Which orbitals need the T2′ condition

Example 1: the molecule CH₅N₃S (SMILES N=C(N)SN) with its C–N3 bond stretched to 1.85 Å, in STO-3G

The molecule CH₅N₃S (SMILES N=C(N)SN, with its heavy atoms numbered from the left), with its C–N3 bond stretched from 1.35 to 1.85 Å. Its nuclei are fixed at these points, in Å:
N1 −0.02 −1.537 −0.736
C −0.009 −0.288 −0.735
N3 0.082 0.748 −2.265
S −0.011 0.746 0.768
N5 0.004 −0.534 1.904
H6 −0.013 −1.969 0.18
H7 −0.16 1.721 −2.204
H8 −0.081 0.276 −3.139
H9 0.843 −0.491 2.472
H10 −0.812 −0.483 2.504
We keep 30 electrons in 25 localized RHF/STO-3G orbitals, and freeze 18 core electrons. Filled in Hartree–Fock: 1 = sp(N1), 2 = σ(N1–C), 3 = π(N1–C), 4 = σ(N1–H6), 5 = σ(C–N3), 6 = σ(C–S), 7 = sp(N3), 8 = σ(N3–H7), 9 = σ(N3–H8), 10 = s(S), 11 = p(S), 12 = σ(S–N5), 13 = sp(N5), 14 = σ(N5–H9), 15 = σ(N5–H10). Empty: 16 = σ*(N1–C), 17 = π*(N1–C), 18 = σ*(N1–H6), 19 = σ*(C–N3), 20 = σ*(C–S), 21 = σ*(N3–H7), 22 = σ*(N3–H8), 23 = σ*(S–N5), 24 = σ*(N5–H9), 25 = σ*(N5–H10).

H is the Hamiltonian in these orbitals, defined by its integrals rounded to doubles, and E₀ is its lowest singlet energy, in this finite basis and not the continuum. Energies are in millihartree, measured from the Hartree–Fock energy, rounded to −594.54798 hartree. Hartree–Fock means the solution that our iterations reach, which need not be the lowest. Bounds are proved, rounding errors included, and other numbers are only computed. The bounds are rounded outwards, and the windows between them come from the printed numbers, as do percentages. A solve can stop short of its optimum, usually by under 0.1 millihartree, so two solves of the same program can differ slightly.

A lower bound L comes from a semidefinite program that writes H − L as a sum of squares, plus terms that vanish at this electron number and spin. The P, Q and G conditions supply the squares O†O in which O is a sum of terms a_p a_q (P), of terms a†_p a†_q (Q), or of terms a†_p a_q and a constant (G). The T2′ condition supplies (C + u)†(C + u) + (C + v)(C + v)†, whose three-body parts cancel. Here C is a sum of cubic terms a†_p a_q a_r, and u and v are sums of single annihilators. We use the doublet part of T2′, in which C has spin ½ and is a sum of terms E_pq a_r, where E_pq = a†_p↑ a_q↑ + a†_p↓ a_q↓. The dual program minimizes the energy over one- and two-electron density matrices that give the vanishing terms a zero mean and no allowed square a negative one. No real state need have these relaxed density matrices. A square's mean is a quadratic form in its coefficients, so each condition says that this form's matrix has no negative eigenvalue. To write it, we normal-order the terms with respect to Hartree–Fock, and count distinct products of spin-orbital operators as orthonormal.

An upper bound comes from a trial state, for which we try two or more choices of orbitals and starting point, suggested by a rough solve with T2′, and keep the most promising. Apart from the bound, we compute the state's second-order perturbation correction, from a random sample of its terms if there are too many to sum.

A selected-CI trial state of about 2 million determinants in localized orbitals gives E₀ ≤ −313.5, and second-order perturbation theory would lower its energy by 1.1. P, Q and G give E₀ ≥ −413.1, so the window between the bounds is 99.6 wide.

The whole T2′ matrix has rows for 25³ = 15625 index triples pqr. It gives E₀ ≥ −318.8, a window of 5.3. To see which orbitals it needs, we now allow only the triples with at least two indices in a set A, and let u and v range over all orbitals. Each round tries adding each group of orbitals to A, and also loosening the rule so that a triple needs one index fewer in A, and keeps the change that gains most per new triple. We stop once we have 94% of the whole matrix's gain or 70% of its triples, or when only one group is left. A group's change in occupation is the sum of |occupation − Hartree–Fock occupation| over its orbitals.
group | orbitals | change in occupation in the trial state | in the relaxed density matrices of P, Q and G
sp(N1) | 1 | 0.019 | 0.045
σ(N1–C) | 2, 16 | 0.040 | 0.057
π(N1–C) | 3, 17 | 0.194 | 0.256
σ(N1–H6) | 4, 18 | 0.048 | 0.072
σ(C–N3) | 5, 19 | 0.165 | 0.230
σ(C–S) | 6, 20 | 0.079 | 0.117
sp(N3) | 7 | 0.014 | 0.048
N3–H bonds | 8, 9, 21, 22 | 0.083 | 0.120
s(S) | 10 | 0.011 | 0.017
p(S) | 11 | 0.009 | 0.024
σ(S–N5) | 12, 23 | 0.072 | 0.101
sp(N5) | 13 | 0.010 | 0.030
N5–H bonds | 14, 15, 24, 25 | 0.089 | 0.117

Before trying a change, we find the lowest and the fifth-lowest eigenvalue of the enlarged T2′ matrix at the present relaxed density matrices, in thousandths. A negative eigenvalue is a violation, and any above −0.05 is shown as 0. We also find the excess pair energy: how much lower the relaxed density matrices put the mean of H's double excitations ij → ab, from occupied to empty orbitals, than the trial state does. It counts the excitations whose four indices would contain an allowed triple for the first time. We leave it out where it is negligible for every change, and altogether if the relaxed one-electron density matrix, with either none or all of the triples, is far from the trial state's.

Round 1, with A empty.
change | new triples | lowest eigenvalue | fifth | excess pair energy
sp(N1) | 73 | 0 | 0 | 3.6
σ(N1–C) | 284 | −3.0 | −1.2 | 10.8
π(N1–C) | 284 | −11.9 | −4.1 | 18.0
σ(N1–H6) | 284 | −4.2 | −2.3 | 7.5
σ(C–N3) | 284 | −5.4 | −1.2 | 12.8
σ(C–S) | 284 | −3.9 | −2.5 | 13.0
sp(N3) | 73 | 0 | 0 | 1.9
N3–H bonds | 1072 | −11.8 | −10.0 | 17.1
s(S) | 73 | 0 | 0 | 1.4
p(S) | 73 | 0 | 0 | 1.6
σ(S–N5) | 284 | −2.4 | −0.9 | 8.4
sp(N5) | 73 | 0 | 0 | 1.8
N5–H bonds | 1072 | −9.5 | −8.3 | 13.7
Gains (here and below, from the unrounded bounds), largest first: N3–H bonds 9.3, N5–H bonds 7.0, π(N1–C) 1.4, σ(N1–H6) 0.63, σ(N1–C) 0.36, σ(C–S) 0.32, σ(C–N3) 0.19, σ(S–N5) 0.09, sp(N1) 0.00, sp(N3) 0.00, s(S) 0.00, p(S) 0.00, sp(N5) 0.00.
We add N3–H bonds, which allows 4³ + 3·4²·21 = 1072 triples and gives E₀ ≥ −403.8, a window of 90.3.

Round 2, with A = {8, 9, 21, 22}.
change | new triples | lowest eigenvalue | fifth | excess pair energy
sp(N1) | 553 | −2.5 | −1.3 | 3.9
σ(N1–C) | 1196 | −4.3 | −3.0 | 11.4
π(N1–C) | 1196 | −13.8 | −6.5 | 18.9
σ(N1–H6) | 1196 | −7.8 | −3.8 | 7.8
σ(C–N3) | 1196 | −8.0 | −5.7 | 11.4
σ(C–S) | 1196 | −5.6 | −4.1 | 13.7
sp(N3) | 553 | −3.8 | −2.2 | 1.3
s(S) | 553 | −1.5 | −0.6 | 1.5
p(S) | 553 | −1.1 | −0.6 | 1.7
σ(S–N5) | 1196 | −4.3 | −2.9 | 8.6
sp(N5) | 553 | −1.5 | −0.9 | 1.9
N5–H bonds | 2704 | −10.2 | −9.6 | 13.8
looser rule | 5292 | −15.5 | −8.6 | 2.7
Gains, largest first: looser rule 9.1, N5–H bonds 7.4, σ(C–N3) 6.3, π(N1–C) 3.4, sp(N3) 3.2, σ(N1–H6) 1.5, σ(C–S) 1.5, σ(N1–C) 1.2, σ(S–N5) 0.61, sp(N1) 0.39, p(S) 0.15, s(S) 0.12, sp(N5) 0.11.
We add sp(N3), which allows 5³ + 3·5²·20 = 1625 triples and gives E₀ ≥ −400.5, a window of 87.0.

Round 3, with A = {7–9, 21, 22}.
change | new triples | lowest eigenvalue | fifth | excess pair energy
sp(N1) | 643 | −4.0 | −1.3 | 4.1
σ(N1–C) | 1364 | −4.7 | −3.4 | 11.4
π(N1–C) | 1364 | −16.6 | −9.1 | 20.8
σ(N1–H6) | 1364 | −8.3 | −4.3 | 7.9
σ(C–N3) | 1364 | −11.3 | −6.5 | 10.9
σ(C–S) | 1364 | −6.3 | −4.9 | 13.8
s(S) | 643 | −2.6 | −0.8 | 1.5
p(S) | 643 | −2.0 | −0.7 | 1.7
σ(S–N5) | 1364 | −5.8 | −3.2 | 8.7
sp(N5) | 643 | −2.8 | −0.9 | 1.9
N5–H bonds | 2992 | −11.2 | −9.7 | 13.8
looser rule | 6000 | −15.7 | −7.6 | 4.3
Gains, largest first: N5–H bonds 7.6, looser rule 7.5, σ(C–N3) 6.7, π(N1–C) 4.4, σ(C–S) 2.1, σ(N1–H6) 1.9, σ(N1–C) 1.6, σ(S–N5) 0.80, sp(N1) 0.49, p(S) 0.22, s(S) 0.19, sp(N5) 0.16.
We add σ(C–N3), which allows 7³ + 3·7²·18 = 2989 triples and gives E₀ ≥ −393.9, a window of 80.4.

Round 4, with A = {5, 7–9, 19, 21, 22}.
change | new triples | lowest eigenvalue | fifth | excess pair energy
sp(N1) | 787 | −5.0 | −3.9 | 6.5
σ(N1–C) | 1628 | −9.2 | −6.9 | 14.2
π(N1–C) | 1628 | −16.8 | −11.2 | 17.7
σ(N1–H6) | 1628 | −11.3 | −6.7 | 10.7
σ(C–S) | 1628 | −12.9 | −9.3 | 16.0
s(S) | 787 | −2.3 | −0.9 | 1.9
p(S) | 787 | −2.9 | −1.7 | 2.1
σ(S–N5) | 1628 | −7.7 | −4.9 | 9.6
sp(N5) | 787 | −4.7 | −1.8 | 2.4
N5–H bonds | 3424 | −13.7 | −11.2 | 14.1
looser rule | 6804 | −25.6 | −14.7 | 13.4
Gains, largest first: looser rule 14.5, N5–H bonds 8.3, π(N1–C) 8.2, σ(C–S) 7.4, σ(N1–C) 6.2, σ(N1–H6) 5.7, sp(N1) 1.9, σ(S–N5) 1.9, p(S) 0.60, s(S) 0.47, sp(N5) 0.45.
We add π(N1–C), which allows 9³ + 3·9²·16 = 4617 triples and gives E₀ ≥ −385.7, a window of 72.2.

Round 5, with A = {3, 5, 7–9, 17, 19, 21, 22}.
change | new triples | lowest eigenvalue | fifth | excess pair energy
sp(N1) | 883 | −5.6 | −4.1 | 4.7
σ(N1–C) | 1796 | −12.7 | −6.9 | 11.3
σ(N1–H6) | 1796 | −11.0 | −7.4 | 8.0
σ(C–S) | 1796 | −16.5 | −10.5 | 13.5
s(S) | 883 | −2.0 | −1.5 | 2.3
p(S) | 883 | −6.0 | −4.4 | 4.8
σ(S–N5) | 1796 | −8.8 | −6.2 | 9.8
sp(N5) | 883 | −5.2 | −3.1 | 2.7
N5–H bonds | 3664 | −13.7 | −11.3 | 14.4
looser rule | 6912 | −22.5 | −17.0 | 11.0
Gains, largest first: looser rule 23.5, σ(C–S) 13.5, σ(N1–C) 10.6, σ(N1–H6) 9.5, N5–H bonds 9.4, sp(N1) 3.7, σ(S–N5) 3.4, p(S) 2.6, sp(N5) 1.1, s(S) 1.0.
We add σ(C–S), which allows 11³ + 3·11²·14 = 6413 triples and gives E₀ ≥ −372.2, a window of 58.7.

Round 6, with A = {3, 5–9, 17, 19–22}.
change | new triples | lowest eigenvalue | fifth | excess pair energy
sp(N1) | 931 | −5.3 | −3.7 | 4.8
σ(N1–C) | 1868 | −7.5 | −5.7 | 8.3
σ(N1–H6) | 1868 | −11.9 | −7.7 | 8.0
s(S) | 931 | −2.6 | −1.7 | 1.6
p(S) | 931 | −4.5 | −3.4 | 2.4
σ(S–N5) | 1868 | −9.4 | −7.5 | 9.2
sp(N5) | 931 | −6.2 | −3.5 | 4.3
N5–H bonds | 3712 | −14.3 | −12.6 | 15.0
looser rule | 6468 | −17.0 | −12.9 | 9.2
Gains, largest first: looser rule 22.2, N5–H bonds 11.7, σ(N1–C) 11.6, σ(N1–H6) 11.3, σ(S–N5) 7.7, sp(N1) 5.0, p(S) 2.3, sp(N5) 2.1, s(S) 2.0.
We add σ(N1–C), which allows 13³ + 3·13²·12 = 8281 triples and gives E₀ ≥ −360.6, a window of 47.1.

Round 7, with A = {2, 3, 5–9, 16, 17, 19–22}.
change | new triples | lowest eigenvalue | fifth | excess pair energy
sp(N1) | 931 | −4.5 | −2.9 | 2.5
σ(N1–H6) | 1844 | −10.3 | −7.0 | 5.8
s(S) | 931 | −2.5 | −1.6 | 1.4
p(S) | 931 | −4.1 | −3.1 | 2.0
σ(S–N5) | 1844 | −8.9 | −7.1 | 8.6
sp(N5) | 931 | −6.1 | −3.6 | 4.1
N5–H bonds | 3568 | −14.3 | −12.5 | 14.8
looser rule | 5616 | −14.8 | −10.6 | 6.7
Gains, largest first: looser rule 18.1, σ(N1–H6) 12.5, N5–H bonds 11.9, σ(S–N5) 7.8, sp(N1) 5.1, sp(N5) 2.5, p(S) 2.2, s(S) 2.1.
We add σ(N1–H6), which allows 15³ + 3·15²·10 = 10125 triples and gives E₀ ≥ −348.1, a window of 34.6.

Round 8, with A = {2–9, 16–22}.
change | new triples | lowest eigenvalue | fifth | excess pair energy
sp(N1) | 883 | −2.4 | −1.7 | 0.3
s(S) | 883 | −2.4 | −1.4 | 1.3
p(S) | 883 | −4.0 | −2.8 | 1.6
σ(S–N5) | 1724 | −8.1 | −6.2 | 8.2
sp(N5) | 883 | −4.9 | −3.2 | 4.0
N5–H bonds | 3232 | −14.0 | −12.1 | 14.4
looser rule | 4500 | −12.9 | −7.2 | 4.8
Gains, largest first: N5–H bonds 12.3, looser rule 10.8, σ(S–N5) 7.9, sp(N1) 3.3, sp(N5) 2.3, s(S) 2.1, p(S) 1.8.
We add σ(S–N5), which allows 17³ + 3·17²·8 = 11849 triples and gives E₀ ≥ −340.1, a window of 26.6.

So 76% of the triples gain 73.0 of the possible 94.3, or 77%.

Example 2: thioacrolein with its C1–C2 bond stretched to 1.90 Å, in STO-3G

The definitions and methods carry over from above, with every symbol now referring to this example.

Thioacrolein (C₃H₄S, SMILES C=CC=S, with its heavy atoms numbered from the left), with its C1–C2 bond stretched from 1.34 to 1.90 Å. Its nuclei are fixed at these points, in Å:
C1 −0.214 −2.718 0
C2 0.441 −0.935 0
C3 −0.419 0.207 0
S 0.123 1.742 0
H5 0.448 −3.567 0
H6 −1.271 −2.928 0
H7 1.503 −0.732 0
H8 −1.49 0.024 0
We keep 22 electrons in 20 localized RHF/STO-3G orbitals, and freeze 16 core electrons. Filled in Hartree–Fock: 1 = σ(C1–C2), 2 = πz(C1–C2–C3), 3 = σ(C1–H5), 4 = σ(C1–H6), 5 = σ(C2–C3), 6 = σ(C2–H7), 7 = σ(C3–S), 8 = πz(C3–S), 9 = σ(C3–H8), 10 = s(S), 11 = p(S). Empty: 12 = πz*(C1–C2), 13 = σ*(C1–C2), 14 = σ*(C1–H5), 15 = σ*(C1–H6), 16 = σ*(C2–C3), 17 = πz*(C2–C3–S), 18 = σ*(C2–H7), 19 = σ*(C3–S), 20 = σ*(C3–H8).

Energies are in millihartree, measured from the Hartree–Fock energy, rounded to −507.39951 hartree.

A selected-CI trial state of about 500,000 determinants in localized orbitals gives E₀ ≤ −377.7, and second-order perturbation theory would lower its energy by 1.2. P, Q and G give E₀ ≥ −486.4, so the window between the bounds is 108.7 wide.

The whole T2′ matrix has rows for 20³ = 8000 index triples pqr. It gives E₀ ≥ −384.7, a window of 7.0. To see which orbitals it needs, we now allow only the triples with at least two indices in a set A, and let u and v range over all orbitals. Each round tries adding each group of orbitals to A, and keeps the change that gains most.
group | orbitals | change in occupation in the trial state | in the relaxed density matrices of P, Q and G
σ(C1–C2) | 1, 13 | 0.184 | 0.219
πz(C1–C2–C3) | 2 | 0.397 | 0.379
C1–H bonds | 3, 4, 14, 15 | 0.091 | 0.132
σ(C2–C3) | 5, 16 | 0.048 | 0.079
σ(C2–H7) | 6, 18 | 0.046 | 0.071
σ(C3–S) | 7, 19 | 0.056 | 0.081
πz(C3–S) | 8 | 0.297 | 0.278
σ(C3–H8) | 9, 20 | 0.045 | 0.071
s(S) | 10 | 0.006 | 0.012
p(S) | 11 | 0.005 | 0.088
πz(C1–C2) | 12 | 0.528 | 0.541
πz(C2–C3–S) | 17 | 0.169 | 0.207

Round 1, with A empty.
change | new triples | lowest eigenvalue | fifth | excess pair energy
σ(C1–C2) | 224 | −17.0 | −7.7 | 22.6
πz(C1–C2–C3) | 58 | 0 | 0 | 0.3
C1–H bonds | 832 | −15.6 | −13.2 | 20.6
σ(C2–C3) | 224 | −5.8 | −4.4 | 16.6
σ(C2–H7) | 224 | −7.2 | −5.2 | 9.8
σ(C3–S) | 224 | −4.9 | −3.0 | 13.1
πz(C3–S) | 58 | 0 | 0 | 2.0
σ(C3–H8) | 224 | −6.6 | −4.6 | 8.9
s(S) | 58 | 0 | 0 | 1.4
p(S) | 58 | 0 | 0 | 1.1
πz(C1–C2) | 58 | 0 | 0 | −3.2
πz(C2–C3–S) | 58 | 0 | 0 | 6.0
Gains (here and below, from the unrounded bounds), largest first: C1–H bonds 11.3, σ(C2–H7) 2.4, σ(C1–C2) 1.9, σ(C3–H8) 1.8, σ(C2–C3) 1.3, σ(C3–S) 0.89, πz(C1–C2–C3) 0.00, πz(C3–S) 0.00, s(S) 0.00, p(S) 0.00, πz(C1–C2) 0.00, πz(C2–C3–S) 0.00.
We add C1–H bonds, which allows 4³ + 3·4²·16 = 832 triples and gives E₀ ≥ −475.1, a window of 97.4.

Round 2, with A = {3, 4, 14, 15}.
change | new triples | lowest eigenvalue | fifth | excess pair energy
σ(C1–C2) | 896 | −20.5 | −12.4 | 22.2
πz(C1–C2–C3) | 418 | −5.4 | −2.5 | 2.2
σ(C2–C3) | 896 | −7.3 | −5.5 | 17.5
σ(C2–H7) | 896 | −11.4 | −6.3 | 10.8
σ(C3–S) | 896 | −5.3 | −4.1 | 13.3
πz(C3–S) | 418 | −4.4 | −1.9 | 2.4
σ(C3–H8) | 896 | −7.3 | −5.6 | 9.1
s(S) | 418 | −1.4 | −0.4 | 1.5
p(S) | 418 | −1.4 | −0.7 | 1.1
πz(C1–C2) | 418 | −6.5 | −3.2 | −2.3
πz(C2–C3–S) | 418 | −5.4 | −1.6 | 6.6
Gains, largest first: σ(C1–C2) 8.6, σ(C2–H7) 3.8, πz(C1–C2) 3.6, πz(C1–C2–C3) 2.8, σ(C2–C3) 2.7, σ(C3–H8) 2.4, σ(C3–S) 1.5, πz(C3–S) 1.1, πz(C2–C3–S) 0.74, p(S) 0.24, s(S) 0.12.
We add σ(C1–C2), which allows 6³ + 3·6²·14 = 1728 triples and gives E₀ ≥ −466.5, a window of 88.8.

Round 3, with A = {1, 3, 4, 13–15}.
change | new triples | lowest eigenvalue | fifth | excess pair energy
πz(C1–C2–C3) | 526 | −12.4 | −6.4 | 3.8
σ(C2–C3) | 1088 | −12.7 | −9.8 | 20.2
σ(C2–H7) | 1088 | −13.5 | −10.9 | 13.4
σ(C3–S) | 1088 | −8.0 | −6.6 | 15.3
πz(C3–S) | 526 | −6.6 | −4.8 | 3.7
σ(C3–H8) | 1088 | −9.1 | −6.5 | 10.0
s(S) | 526 | −1.7 | −0.8 | 1.8
p(S) | 526 | −4.9 | −2.6 | 2.5
πz(C1–C2) | 526 | −19.3 | −6.9 | −0.5
πz(C2–C3–S) | 526 | −7.3 | −5.0 | 9.2
Gains, largest first: σ(C2–H7) 9.6, σ(C2–C3) 8.4, πz(C1–C2) 6.3, πz(C1–C2–C3) 5.1, σ(C3–H8) 4.0, σ(C3–S) 3.6, πz(C3–S) 1.9, πz(C2–C3–S) 1.8, p(S) 0.79, s(S) 0.27.
We add σ(C2–H7), which allows 8³ + 3·8²·12 = 2816 triples and gives E₀ ≥ −456.9, a window of 79.2.

Round 4, with A = {1, 3, 4, 6, 13–15, 18}.
change | new triples | lowest eigenvalue | fifth | excess pair energy
πz(C1–C2–C3) | 586 | −11.7 | −5.9 | 3.2
σ(C2–C3) | 1184 | −10.5 | −8.7 | 16.7
σ(C3–S) | 1184 | −8.7 | −7.4 | 15.6
πz(C3–S) | 586 | −6.9 | −4.5 | 4.0
σ(C3–H8) | 1184 | −10.2 | −7.3 | 10.7
s(S) | 586 | −1.7 | −1.1 | 1.9
p(S) | 586 | −5.3 | −3.3 | 2.6
πz(C1–C2) | 586 | −19.6 | −7.1 | −1.1
πz(C2–C3–S) | 586 | −7.4 | −4.0 | 9.4
Gains, largest first: σ(C2–C3) 10.1, πz(C1–C2) 8.9, πz(C1–C2–C3) 8.2, σ(C3–H8) 5.8, σ(C3–S) 5.5, πz(C2–C3–S) 3.5, πz(C3–S) 2.8, p(S) 1.3, s(S) 0.59.
We add σ(C2–C3), which allows 10³ + 3·10²·10 = 4000 triples and gives E₀ ≥ −446.8, a window of 69.1.

Round 5, with A = {1, 3–6, 13–16, 18}.
change | new triples | lowest eigenvalue | fifth | excess pair energy
πz(C1–C2–C3) | 598 | −15.1 | −6.6 | 1.4
σ(C3–S) | 1184 | −10.6 | −8.5 | 16.4
πz(C3–S) | 598 | −6.7 | −5.0 | 5.5
σ(C3–H8) | 1184 | −11.2 | −9.4 | 12.2
s(S) | 598 | −1.8 | −1.3 | 2.3
p(S) | 598 | −5.3 | −4.4 | 4.4
πz(C1–C2) | 598 | −18.7 | −6.8 | −2.9
πz(C2–C3–S) | 598 | −7.2 | −5.0 | 9.9
Gains, largest first: πz(C1–C2–C3) 11.3, πz(C1–C2) 11.1, σ(C3–S) 10.1, σ(C3–H8) 10.1, πz(C2–C3–S) 6.4, πz(C3–S) 4.8, p(S) 2.9, s(S) 1.1.
We add πz(C1–C2–C3), which allows 11³ + 3·11²·9 = 4598 triples and gives E₀ ≥ −435.5, a window of 57.8.

Round 6, with A = {1–6, 13–16, 18}.
change | new triples | lowest eigenvalue | fifth | excess pair energy
σ(C3–S) | 1148 | −12.8 | −9.2 | 15.3
πz(C3–S) | 586 | −16.3 | −5.4 | 2.2
σ(C3–H8) | 1148 | −12.6 | −10.3 | 11.2
s(S) | 586 | −2.2 | −1.4 | 2.2
p(S) | 586 | −6.9 | −3.9 | 3.7
πz(C1–C2) | 586 | −20.0 | −9.4 | −1.0
πz(C2–C3–S) | 586 | −17.8 | −6.9 | 5.4
Gains, largest first: σ(C3–S) 12.2, σ(C3–H8) 11.7, πz(C1–C2) 8.8, πz(C2–C3–S) 7.5, πz(C3–S) 5.9, p(S) 3.3, s(S) 1.5.
We add σ(C3–S), which allows 13³ + 3·13²·7 = 5746 triples and gives E₀ ≥ −423.3, a window of 45.6.

So 72% of the triples gain 63.1 of the possible 101.7, or 62%.

Example 3: the molecule CH₃NS (SMILES C=NS) with its C–N bond stretched to 1.75 Å, in the valence orbitals of 6-31G

The definitions and methods carry over from above, with every symbol now referring to this example.

The molecule CH₃NS (SMILES C=NS), with its C–N bond stretched from 1.26 to 1.75 Å. Its nuclei are fixed at these points, in Å:
C 0.414 −1.865 0
N −0.589 −0.431 0
S −0.067 1.12 0
H4 −0.083 −2.823 0
H5 1.506 −1.86 0
H6 1.288 0.974 0
We keep 18 electrons in 15 localized RHF/6-31G valence orbitals, freeze 14 core electrons and leave out everything beyond the span of the intrinsic atomic orbitals (built on a minimal ANO-RCC basis). Filled in Hartree–Fock: 1 = σ(C–N), 2 = π(C–N), 3 = σ(C–H4), 4 = σ(C–H5), 5 = sp(N), 6 = σ(N–S), 7 = sp(S), 8 = p(S), 9 = σ(S–H6). Empty: 10 = σ*(C–N), 11 = π*(C–N), 12 = σ*(C–H4), 13 = σ*(C–H5), 14 = σ*(N–S), 15 = σ*(S–H6).

Energies are in millihartree, measured from the Hartree–Fock energy, rounded to −491.25950 hartree.

A selected-CI trial state of about 500,000 determinants in localized orbitals gives E₀ ≤ −231.4, and second-order perturbation theory would lower its energy by 0.03. P, Q and G give E₀ ≥ −283.6, so the window between the bounds is 52.2 wide.

The whole T2′ matrix has rows for 15³ = 3375 index triples pqr. It gives E₀ ≥ −234.3, a window of 2.9. To see which orbitals it needs, we now allow only the triples with all three indices in a set A, and let u and v range over all orbitals. Each round tries adding each group of orbitals to A, and also loosening the rule so that a triple needs one index fewer in A, and keeps the change that gains most per new triple.
group | orbitals | change in occupation in the trial state | in the relaxed density matrices of P, Q and G
σ(C–N) | 1, 10 | 0.150 | 0.182
π(C–N) | 2, 11 | 0.480 | 0.529
σ(C–H4) | 3, 12 | 0.046 | 0.067
σ(C–H5) | 4, 13 | 0.049 | 0.070
sp(N) | 5 | 0.016 | 0.038
σ(N–S) | 6, 14 | 0.073 | 0.096
sp(S) | 7 | 0.011 | 0.017
p(S) | 8 | 0.024 | 0.043
σ(S–H6) | 9, 15 | 0.065 | 0.081

We start with σ(C–N) and π(C–N), where the trial state changes the occupations most. That allows 4³ = 64 triples and gives E₀ ≥ −283.3, a window of 51.9.

Round 1, with A = {1, 2, 10, 11}.
change | new triples | lowest eigenvalue | fifth | excess pair energy
σ(C–H4) | 152 | −7.4 | −5.2 | 11.5
σ(C–H5) | 152 | −7.3 | −5.7 | 12.0
sp(N) | 61 | −3.9 | −1.8 | 5.0
σ(N–S) | 152 | −6.8 | −4.4 | 8.6
sp(S) | 61 | −0.8 | 0 | 0.4
p(S) | 61 | −3.2 | −1.1 | 1.5
σ(S–H6) | 152 | −4.0 | −1.9 | 3.5
looser rule | 528 | −17.6 | −9.6 | 16.1
Gains (here and below, from the unrounded bounds), largest first: looser rule 4.6, σ(C–H5) 2.4, σ(C–H4) 2.3, σ(N–S) 1.7, sp(N) 0.52, σ(S–H6) 0.38, p(S) 0.19, sp(S) 0.08.
We add σ(C–H5), which allows 6³ = 216 triples and gives E₀ ≥ −280.9, a window of 49.5.

Round 2, with A = {1, 2, 4, 10, 11, 13}.
change | new triples | lowest eigenvalue | fifth | excess pair energy
σ(C–H4) | 296 | −19.6 | −13.9 | 9.2
sp(N) | 127 | −5.1 | −3.1 | 4.1
σ(N–S) | 296 | −8.4 | −6.2 | 9.2
sp(S) | 127 | −1.0 | −0.5 | 0.5
p(S) | 127 | −4.0 | −2.6 | 1.6
σ(S–H6) | 296 | −6.5 | −3.5 | 3.7
looser rule | 972 | −21.3 | −14.4 | 13.2
Gains, largest first: looser rule 15.0, σ(C–H4) 13.5, σ(N–S) 3.2, sp(N) 1.7, σ(S–H6) 0.96, p(S) 0.78, sp(S) 0.24.
We add σ(C–H4), which allows 8³ = 512 triples and gives E₀ ≥ −267.4, a window of 36.0.

Round 3, with A = {1–4, 10–13}.
change | new triples | lowest eigenvalue | fifth | excess pair energy
sp(N) | 217 | −5.6 | −4.2 | 3.9
σ(N–S) | 488 | −11.2 | −9.3 | 8.6
sp(S) | 217 | −1.8 | −1.2 | 0.5
p(S) | 217 | −5.3 | −3.9 | 1.7
σ(S–H6) | 488 | −9.9 | −5.5 | 3.8
looser rule | 1344 | −22.4 | −12.6 | 8.1
Gains, largest first: looser rule 11.3, σ(N–S) 6.2, sp(N) 2.9, p(S) 2.1, σ(S–H6) 1.8, sp(S) 0.57.
We add sp(N), which allows 9³ = 729 triples and gives E₀ ≥ −264.4, a window of 33.0.

Round 4, with A = {1–5, 10–13}.
change | new triples | lowest eigenvalue | fifth | excess pair energy
σ(N–S) | 602 | −15.0 | −10.8 | 9.3
sp(S) | 271 | −2.5 | −1.6 | 0.6
p(S) | 271 | −7.0 | −4.7 | 2.1
σ(S–H6) | 602 | −13.1 | −7.2 | 4.6
looser rule | 1458 | −21.7 | −13.5 | 7.5
Gains, largest first: looser rule 12.7, σ(N–S) 10.3, σ(S–H6) 2.8, p(S) 2.7, sp(S) 0.86.
We add σ(N–S), which allows 11³ = 1331 triples and gives E₀ ≥ −254.1, a window of 22.7.

Round 5, with A = {1–6, 10–14}.
change | new triples | lowest eigenvalue | fifth | excess pair energy
sp(S) | 397 | −3.4 | −2.2 | 1.9
p(S) | 397 | −8.6 | −4.6 | 2.6
σ(S–H6) | 866 | −19.8 | −10.7 | 4.8
looser rule | 1452 | −17.9 | −11.2 | 5.3
Gains, largest first: looser rule 13.2, σ(S–H6) 8.3, p(S) 4.4, sp(S) 2.5.
We add p(S), which allows 12³ = 1728 triples and gives E₀ ≥ −249.7, a window of 18.3.

Round 6, with A = {1–6, 8, 10–14}.
change | new triples | lowest eigenvalue | fifth | excess pair energy
sp(S) | 469 | −4.0 | −2.7 | 1.6
σ(S–H6) | 1016 | −21.3 | −12.7 | 4.2
looser rule | 1296 | −13.4 | −9.6 | 3.7
Gains, largest first: looser rule 10.9, σ(S–H6) 10.3, sp(S) 3.6.
We add σ(S–H6), which allows 14³ = 2744 triples and gives E₀ ≥ −239.4, a window of 8.0.

So 81% of the triples gain 44.2 of the possible 49.3, or 90%.